Saturation field of competing exchange on a 6/13-depleted triangular lattice, J = (−3, 1, 0.5, 1)

Spins 1/2 sit on an infinite triangular lattice with 6/13 of its sites removed. Its 2D cell has seven sites (A1 to A3, B1 to B3, C), and C(0,−1) is C shifted by (0,−1) cells. Each cell's twelve bonds form four symmetry classes:
class 1, J₁ = −3: A1–B1, A2–B3, A3–B2 (making dimers)
class 2, J₂ = 1: A1–B2, A2–B1, A3–B3 (making dimers)
class 3, J₃ = 0.5: A1–A2, A1–A3, A2–A3 (making triangles)
class 4, J₄ = 1: B1–C(0,−1), B2–C(−1,0), B3–C (making three-arm stars)
H = Σ J Sᵢ·Sⱼ − h Σ Sᶻᵢ counts each bond once, with ħ = 1. Bound h*, the least h at which the fully polarized state is a ground state.

Bounds are rounded outwards (lower ones down, upper ones up). Gaps come from the printed bounds.

Let p₁, p₂, p₃, p₄ average the singlet projector Π = 1/4 − S·S by class, and n average ν = 1/2 − Sᶻ. A cell's energy exceeds the polarized state's by 9p₁ − 3p₂ − 1.5 p₃ − 3p₄ + 7hn. Since 0 ≤ Πᵢⱼ ≤ νᵢ + νⱼ, and the antiferromagnetic couplings sum to 2 at A1, 2 at B1 and 3 at C, h* ≤ 3.

Give a magnon, or one flipped spin, the amplitudes u = 3, −3, −1, 4, −3, −3, 8 on A1, A2, A3, B1, B2, B3, C, changing sign with each step along the second axis. A bond's Π is then (Δu)²/2, and by class Σ(Δu)² is 1² + 2² = 5, 2² + 6² + 7² = 89, 2² + 4² + 6² = 56 and 2 × 11² + 12² = 386. So h* ≥ (−3 × 5 + 89 + 0.5 × 56 + 386)/(2 × 117) = 244/117 > 2.085.

This optimized state lies below the polarized one for h under its entry, by interval arithmetic.
state | h* ≥
one magnon, with Bloch phases (120°, −120°) per cell | 2.109
A search for compact bound states of two, three or four magnons found none that beats one magnon.

Spread the coefficients of 9p₁ − 3p₂ − 1.5 p₃ − 3p₄ + 7hn over a cluster to make an operator W, perhaps with added terms whose weights cancel over equivalent places. If W ≥ 0, then summing its symmetry copies shows that no state lies below the polarized one, so h* ≤ h. Here is one of 12 clusters tried with tuned weights, the best trade-off of bound and simplicity in its size range:
I, B1 with its three neighbours and two further sites: B1, A1, A2, C(0,−1), A3, B3(0,−1)
The table has the best h at which a search by Newton's method certified each, to 0.001, with the number of free weights in brackets.
cluster | sites | equal weights | tuned weights | added pair terms | added three-site terms | gap relative to 2.109 | seconds
I | 6 | 2.888 | 2.110 (6) | 2.110 (12) | 2.110 (14) | 0.047% | 0.6

At h = 2.11, number the sites of I from 1 to 6 and share out these weights evenly:
Π, class 1, total 9: 9 over 1–2
Π, class 2, total −3: −3 over 1–3
Π, class 3, total −1.5: 1.678 over 2–3; −1.589 over 2–5; −1.589 over 3–5
Π, class 4, total −3: −1.258 over 1–4; −1.742 over 4–6
ν, A sites, total 6.33: 1.151 over 2; 2.795 over 3; 2.384 over 5
ν, B sites, total 6.33: 3.313 over 1; 3.017 over 6
ν, C sites, total 2.11: 2.11 over 4
With 1 to 6 flipped spins, W's lowest levels are 0.00050, 0.10, 1.9, 4.9, 9.5, 15. Interval Cholesky factorization proves W ≥ 0.00049 outside the polarized state, where it vanishes, so h* ≤ 2.11.

So 2.109 ≤ h* ≤ 2.110. The two sides are only 0.001 apart.